Delsarte–Yudin bounds for 28 particles on the sphere S⁴ with the flat-topped repulsion exp(−r⁸)

N = 28 classical particles lie on the unit sphere in ℝ⁵, and r is the chord between two. The energy E sums exp(−r⁸) over all 378 pairs, and E₀ is its minimum. Particles may coincide.

Bounds are rounded outwards (lower ones down, upper ones up). Gaps and the slack on the trial come from the printed bounds, and shares of the slack are rounded so that they add up.

Write exp(−r⁸) as f(t), with t = x·y = 1 − r²/2. The zonal polynomials of S⁴ are P₁ = t, P₂ = (5t² − 1)/4, P₃ = (7t³ − 3t)/4, P₄ = (21t⁴ − 14t² + 1)/8, P₅ = (33t⁵ − 30t³ + 5t)/8, … By the addition theorem, each structure factor S_k = 1 + (1/14) Σ_pairs P_k(t) is a sum of squares. For h = Σ c_k P_k,
E = 392 c₀ − 14 h(1) + Σ_pairs (f − h) + 14 Σ_(k≥1) c_k S_k,
so E₀ ≥ 392 c₀ − 14 h(1) if h ≤ f and c₁, c₂, … ≥ 0. Numerically f = 0.137 + 0.459 P₁ + 0.641 P₂ + 0.384 P₃ − 0.166 P₄ − 0.518 P₅ − 0.367 P₆ + … The negative P₄ term rules out h = f.

Linear programs find h, and interval arithmetic proves h ≤ f. The dual optimum (uncertified) gives a particle w partners at each contact point t, and its first negative S_k shows the least degree worth trying next. Up to degree 1 nothing beats h = 0 noticeably.
degree | t (w) with w ≥ 0.01 | f(t) | lower bound | next S_k ≤ −0.002 (k ≤ 20) | seconds
2 | −1 (4.2), 0.138 (22.8) | <10⁻¹², 0.0001 | 0.04 | S₃ = −5.4 | 0.05
3 | −0.523 (11.1), 0.295 (15.7), 1 (0.19) | <10⁻¹², 0.019, 1 | 6.88 | S₄ = −0.67 | 0.05
4 | −1 (0.1), −0.532 (10.5), 0.268 (16), 1 (0.37) | <10⁻¹², <10⁻¹², 0.01, 1 | 7.51 | S₇ = −0.42 | 0.05
7 | −0.691 (2.1), −0.483 (8.8), 0.275 (15.8), 1 (0.35) | <10⁻¹², <10⁻¹², 0.012, 1 | 7.62 | – | 0.06

The best of 300 descents puts the particles on 21 sites, to within r = 0.02: 7 sites holding 2 and 14 sites holding 1. Between sites t runs from −0.679 to 0.358. Its S_k start 0.19, 0.080, 0.14, 0.25, 3.6, 2.4. Its verified energy gives 7.62 ≤ E₀ ≤ 10.28. Relative to the upper bound, the gap is 100% at degree 2, 33% at 3, 27% at 4 and 26% at 7.

A short certificate is exactly
h = 0.0547 + 0.212 P₁ + 0.341 P₂ + 0.288 P₃ + 0.104 P₄,
with h ≤ f proved on 15 subintervals. It has h(1) = 0.9997 against f(1) = 1, so E₀ ≥ 7.44. Its slack on the trial is 2.84. From unrounded values, the S_k supply 67.1% of that, including S₁ (20.1%), S₂ (13.5%), S₃ (20.7%) and S₄ (12.8%). The table shares out the rest, assigning the trial's pairs to the nearest local minimum of f − h.
t | P₁, P₂, P₃, P₄ | f | h | pairs | share of slack
−1 | −1, 1, −1, 1 | <10⁻¹² | −0.0003 | 0 | 0%
−0.534 | −0.534, 0.106, 0.134, −0.161 | <10⁻¹² | −0.0003 | 151 | 8.4%
0.269 | 0.269, −0.16, −0.168, 0.012 | 0.0104 | 0.0103 | 220 | 24.4%
1 | 1, 1, 1, 1 | 1.0000 | 0.9997 | 7 | 0.1%

The same h gives E₀ ≥ 0.02735N² − 0.49985N for every N.
N | lower | trial's sites × occupancy | upper
26 | 5.49 | 5×2 + 16×1 | 8.00
27 | 6.44 | 7×2 + 13×1 | 9.61
28 | 7.44 | 7×2 + 14×1 | 10.28
29 | 8.50 | 9×2 + 11×1 | 11.95
30 | 9.61 | 9×2 + 12×1 | 12.91

Must particles come close? If all pairs have r ≥ r₀, h ≤ f is only needed there, and degree 20 gives E ≥ 9.13 for r₀ = 0.4, E ≥ 10.16 for r₀ = 0.5 and E ≥ 11.38 for r₀ = 0.6. The last exceeds the upper bound, so every ground state has a pair with r < 0.6.